Spectral gap of a quantum graph with twelve vertices and 20 wires

The wires are AB, AD, AE, BC, BD, BE, CJ, EK, FG, FJ, GH, IK of length 1; BH, CE, CF, DF, GJ, HI, IL, JK of length 3. The Hamiltonian is −d²/dx², with ψ continuous and outgoing slopes that add up to zero at each vertex, so λ₁ = 0. Bound the gap λ₂. Then enclose the next levels.

Bounds are rounded outwards (lower ones down, upper ones up). Percentages and ratios come from the printed bounds.

Cutting IL disconnects the graph, so rearrangement compares it only with an interval of the same length 36 (Nicaise): λ₂ ≥ π²/1296 ≥ 0.00761.

From above, take ψ linear on each wire, with A = −1, B = −2, C = −2, D = −2, E = −1, F = −2, G = −1, H = 0, I = 5, J = −2, K = 2, L = 12.

wire | ℓ | ∫ψ′² | ∫ψ | ∫ψ²
AB | 1 | 1 | −3/2 | 7/3
AD | 1 | 1 | −3/2 | 7/3
AE | 1 | 0 | −1 | 1
BC | 1 | 0 | −2 | 4
BD | 1 | 0 | −2 | 4
BE | 1 | 1 | −3/2 | 7/3
BH | 3 | 4/3 | −3 | 4
CE | 3 | 1/3 | −9/2 | 7
CF | 3 | 0 | −6 | 12
CJ | 1 | 0 | −2 | 4
DF | 3 | 0 | −6 | 12
EK | 1 | 9 | 1/2 | 1
FG | 1 | 1 | −3/2 | 7/3
FJ | 1 | 0 | −2 | 4
GH | 1 | 1 | −1/2 | 1/3
GJ | 3 | 1/3 | −9/2 | 7
HI | 3 | 25/3 | 15/2 | 25
IK | 1 | 9 | 7/2 | 13
IL | 3 | 49/3 | 51/2 | 229
JK | 3 | 16/3 | 0 | 4
all | 36 | 55 | −5/2 | 1022/3

With its mean removed, λ₂ ≤ 55/(1022/3 − (−5/2)²/36) = 7920/49031 ≤ 0.1616.

On all such functions, ∫ψ′² − 0.15∫ψ² has the diagonal (2.85, 3.983, 2.267, 2.083, 3.033, 2.267, 2.083, 1.317, 1.317, 2.267, 2.083, 0.1833) and the off-diagonals −1.025 for ℓ = 1 and −0.4083 for ℓ = 3. Of its pivots 2.85, 3.61, 1.98, 1.10, 0.765, 1.42, 1.35, −0.394, 1.74, 10.2, 1.63, 0.0060, one is negative, so these functions' gap exceeds 0.15. The rest of a general ψ vanishes at the vertices, adds its energy without a cross term, and costs at least π²/9. By Cauchy–Schwarz, 1/λ₂ ≤ 1/0.15 + 9/π², so λ₂ ≥ 0.1319. Dividing the wires into equal elements, the same two arguments give:

length | nodes | lower | upper | width/upper | time
1 | 28 | 0.1382 | 0.1403 | 1.5% | 3 ms
1/2 | 64 | 0.13854 | 0.13904 | 0.36% | 7 ms
1/4 | 136 | 0.13860 | 0.13874 | 0.10% | 20 ms
1/8 | 280 | 0.138625 | 0.138657 | 0.023% | 90 ms

On a wire of length ℓ, a solution of energy k² is fixed by its end values, which allows an exact count. The number of levels below k² is Σ⌊kℓ/π⌋ plus the number of negative Gaussian pivots of the vertex matrix with diagonal Σ cot kℓ and off-diagonals −1/sin kℓ.

Here every kℓ is below π, so only the pivots count.

k | pivots, A to L | count
0.37233 | 7.68, 9.75, 5.32, 2.99, 2.17, 3.91, 3.67, −0.834, 5.02, 29.7, 4.43, 1.2×10⁻⁵ | 1
0.37234 | 7.68, 9.75, 5.32, 2.99, 2.17, 3.91, 3.67, −0.835, 5.02, 29.7, 4.43, −4.7×10⁻⁵ | 2

The count alone gives 0.1386296 ≤ λ₂ ≤ 0.1386371, and its lower bound is 18 times the first one.

The same count encloses the next levels, here beside Friedlander's lower bound (nπ/72)² and the levels ((n − 1)π/36)² of an interval, which are no bound in general.

n | Friedlander | interval | lower | upper
3 | 0.0171 | 0.0305 | 0.3093 | 0.3095
4 | 0.0304 | 0.0685 | 0.3895 | 0.3897
5 | 0.0475 | 0.122 | 0.4883 | 0.4884
6 | 0.0685 | 0.190 | 0.6394 | 0.6395
7 | 0.0932 | 0.274 | 0.7321 | 0.7322
8 | 0.121 | 0.373 | 0.9097 | 0.9098
9 | 0.154 | 0.487 | 1.178 | 1.179
10 | 0.190 | 0.617 | 1.297 | 1.298
11 | 0.230 | 0.762 | 1.508 | 1.509
12 | 0.274 | 0.921 | 1.882 | 1.884